The monomer–dimer gas on the stacked dice lattice with two types of bond

The infinite stacked dice lattice has sites A, B and C in each cell (r₁,r₂,r₃). With a bare letter meaning cell 0, the bonds of type 1 are the translates of A–A(0,0,1), A–B, A–B(−1,0,0), A–B(0,−1,0), B–C, B–C(−1,0,0), B–C(0,−1,0) and C–C(0,0,1); those of type 2 are the translates of B–B(0,0,1). Dimers cover bonds, no two sharing a site, with activity 2z on type 1 and z on type 2, where z = 2. Bound the pressure p = lim (ln Z)/N per site.

Bounds are rounded outwards (lower ones down, upper ones up), and the gaps between them come from the printed numbers.

By Heilmann–Lieb the matching polynomial's roots are real, with squares x ≤ 4×13 = 52, as a path continues along bonds of total weight at most 13. So p is the mean of g(x) = ½ ln(1 + 2x), whose derivatives alternate in sign. By Godsil, ⟨xᵏ⟩ counts closed walks of length 2k on the tree of self-avoiding paths, each outward step weighted by its activity over z.

From A or C, the paths of 1, 2, … steps weigh 10, 104, 988, 9164, 86476, and the closed walks of 2, 4, … steps 10, 10² + 2×2×8 + 3×2×12 = 204, 10³ + 2×10×104 + 2×2×8² + 3×2×12² + 988 = 5188, then 146488 and 4394724.
From B, the paths of 1, 2, … steps weigh 14, 122, 1178, 11066, 102170, and the closed walks of 2, 4, … steps 14, 14² + 6×2×8 + 2×13 = 318, 14³ + 2×14×122 + 6×2×8² + 2×13² + 1178 = 8444, then 243478 and 7390596.
With nine rings of 4 bonds per cell, of total weight 96, the mean first departs from that on the tree of all non-reversing paths at k = 4: 179074 − 8×96/3 = 178818.

For k = 0, 1, …, the moments mₖ = ⟨xᵏ⟩ begin 1, 34/3, 242, 18820/3, 178818, 5393348, 168889972, 5432128536. The means of (52 − x)xᵏ begin 122/3, 1042/3, 18932/3, 442186/3, 3905188, 111564124.

A Gauss, Radau or Lobatto rule replaces the spectrum by a few weighted nodes with the same moments up to order K, fixing none, one or both ends of x's range as nodes. The others are the roots of a polynomial that is orthogonal under the weight which vanishes at those ends. The rule integrates a Hermite interpolant of g, whose remainder has one sign, so rules with a node at 0 give lower bounds and the others upper bounds.
K = 1: Lobatto gives (61/78) g(0) + (17/78) g(52), so p ≥ 0.507.
   Gauss gives g(34/3), so p ≤ 1.583.
K = 2: Radau gives (511/1089) g(0) + (578/1089) g(363/17), so p ≥ 1.002.
   Radau gives 0.9357 g(521/61) + (511/7953) g(52) ≈ 1.354 + 0.150, so p ≤ 1.504.
K = 3: Lobatto gives 0.4144 g(0) + 0.5651 g(9466/521) + 0.02051 g(52) ≈ 0 + 1.0228 + 0.0477, so p ≥ 1.070.
   Gauss, from the roots of 511x² − 15888x + 56402, gives 0.6838 g(4.087) + 0.3162 g(27.00) ≈ 0.758 + 0.634, so p ≤ 1.392.
K = 4: Radau, from the roots of 28201x² − 1144029x + 8818301, gives 0.3036 g(0) + 0.4887 g(10.35) + 0.2077 g(30.22) ≈ 0 + 0.7519 + 0.4277, so p ≥ 1.179.
   Radau, from the roots of 101995x² − 2851629x + 8528099, gives 0.6336 g(3.405) + 0.35981 g(24.553) + 0.006560 g(52) ≈ 0.6512 + 0.7042 + 0.0153, so p ≤ 1.371.
K = 5: Lobatto, from the roots of x² − 37.4854x + 256.706, gives 0.27944 g(0) + 0.47451 g(9.017) + 0.24394 g(28.47) + 0.0021142 g(52) ≈ 0 + 0.699 + 0.495 + 0.005, so p ≥ 1.199.
   Gauss, from the roots of 8031843x³ − 403153486x² + 4915731855x − 8534912498, gives 0.5012 g(2.075) + 0.3539 g(15.89) + 0.1449 g(32.23) ≈ 0.411 + 0.618 + 0.303, so p ≤ 1.332.

Gaps are relative to the last row's midpoint, p ≈ 1.28, and K = 9 is skipped.
K | p ≥ | p ≤ | gap/p
6 | 1.236 | 1.323 | 6.8%
7 | 1.243 | 1.306 | 4.9%
8 | 1.259 | 1.302 | 3.4%
10 | 1.269 | 1.292 | 1.8%
These rules and 10 exact moments took 1 s. The Mayer series begins 34/3 − 242 + 75280/9 − 357636 ≈ −349502, with growing terms. At K = 8, knowing only x ≤ 104 gives p ≤ 1.304, and having no ceiling p ≤ 1.306, which multiply the gap by 1.0 and 1.1.

The covered share of the sites is ρ = ⟨zx/(1 + zx)⟩. Its derivatives in x alternate too, and the rules without the top node are Padé approximants. These are the first few.
ρ ≤ 34z/(3 + 34z) ≤ 0.9578
ρ ≥ 578z/(51 + 1089z) ≥ 0.5186
ρ ≤ (17374z + 169206z²)/(1533 + 47664z + 169206z²) ≤ 0.9198
ρ ≥ (958834z + 18423060z²)/(84603 + 3432087z + 26454903z²) ≥ 0.6704
K = 10 gives 0.791 ≤ ρ ≤ 0.849. The Bethe approximation, which ignores rings, gives p ≈ 1.2785, and that is not excluded by the bounds.